Inner projections for two particles on a 4-sphere, with inverse-quartic repulsion

Two spin-½ fermions on the surface of a 4-sphere in ℝ⁵ have H = −½(∇₁² + ∇₂²) + V, with V = 8/r⁴ along the chord r, for unit radius. E is the lowest level of symmetry ³P°, whose states are functions of r times z₁ − z₂.

Bounds are rounded outwards (lower ones down, upper ones up). Gaps come from the printed numbers.

Write the state as f(r) times the free state with orbital momenta 0 and 1. On f, H = 2 + K + V, and means ⟨…⟩ have the weight r⁵(4 − r²) on [0, 2]. Here Krᵏ = ¼k(k + 8) rᵏ − k(k + 4) rᵏ⁻², so Kr = −5/r + (9/4)r and Kr² = −12 + 5r². Its levels are 0, 5, 12, … ⟨Krᵏ⟩ = 0 and ⟨r⟩ = 32/21 give ⟨r⁻¹⟩ = 24/35, ⟨r²⟩ = 12/5, ⟨r³⟩ = 128/33, ⟨r⁴⟩ = 32/5, ⟨r⁵⟩ = 1536/143, ⟨r⁶⟩ = 128/7, ⟨r⁷⟩ = 2048/65 and ⟨r⁸⟩ = 384/7.

Schwarz's inequality gives V ≥ |g⟩⟨g|/⟨g²/V⟩ for any g. Choosing g = (K − ε)f makes this weaker repulsion solvable: it lifts as many of K's levels above ε as the quadratic form G = ⟨fg⟩ + ⟨g²/V⟩ has negative directions. Try f = 1, with Kf = 0 and 1/V = r⁴/8:
⟨r⁴f²⟩ = ⟨r⁴⟩ = 32/5.
So G = (4/5)ε² − ε, negative from 0 to 1.250. Hence E − 2 ≥ 1.250.

At ε = 1.712, one level must be lifted:
f = 1 − 1.9r + 0.12r²
g = 9.5/r − 3.152 − 1.0222r + 0.39456r²
⟨fg⟩ ≈ ⟨9.5/r − 21.202 + 6.1066r + 1.9585r² − 0.872328r³ + 0.0473472r⁴⟩ ≈ −3.76257
⟨g²/V⟩ ≈ ⟨11.28125r² − 7.486r³ − 1.185837r⁴ + 1.742574r⁵ − 0.1803017r⁶ − 0.1008298r⁷ + 0.0194597r⁸⟩ ≈ 3.76012.
G ≈ −0.00245 < 0, so E − 2 ≥ 1.712. Bazley's projection on 1, 2, 4, 8 and 16 of K's eigenfunctions gives 1.250, 1.653, 1.71481, 1.715344 and 1.71543269.

Building f from the first n of 1, r, r², …, with Rayleigh–Ritz in the same, encloses E − 2. Gaps are relative to V's shift of this level, about 1.72.
n | lower | upper | gap | time
2 | 1.710 | 1.729 | 1.1% | 10 ms
3 | 1.712 | 1.724 | 0.70% | 10 ms
4 | 1.7142 | 1.7165 | 0.13% | 10 ms
6 | 1.71541 | 1.71556 | 0.0087% | 20 ms
8 | 1.715424 | 1.715437 | 0.00076% | 30 ms
12 | 1.71543270 | 1.71543290 | 1.2×10⁻⁵% | 70 ms
16 | 1.7154328303 | 1.7154328352 | 2.8×10⁻⁷% | 0.13 s
So 3.7154328303 ≤ E ≤ 3.7154328352.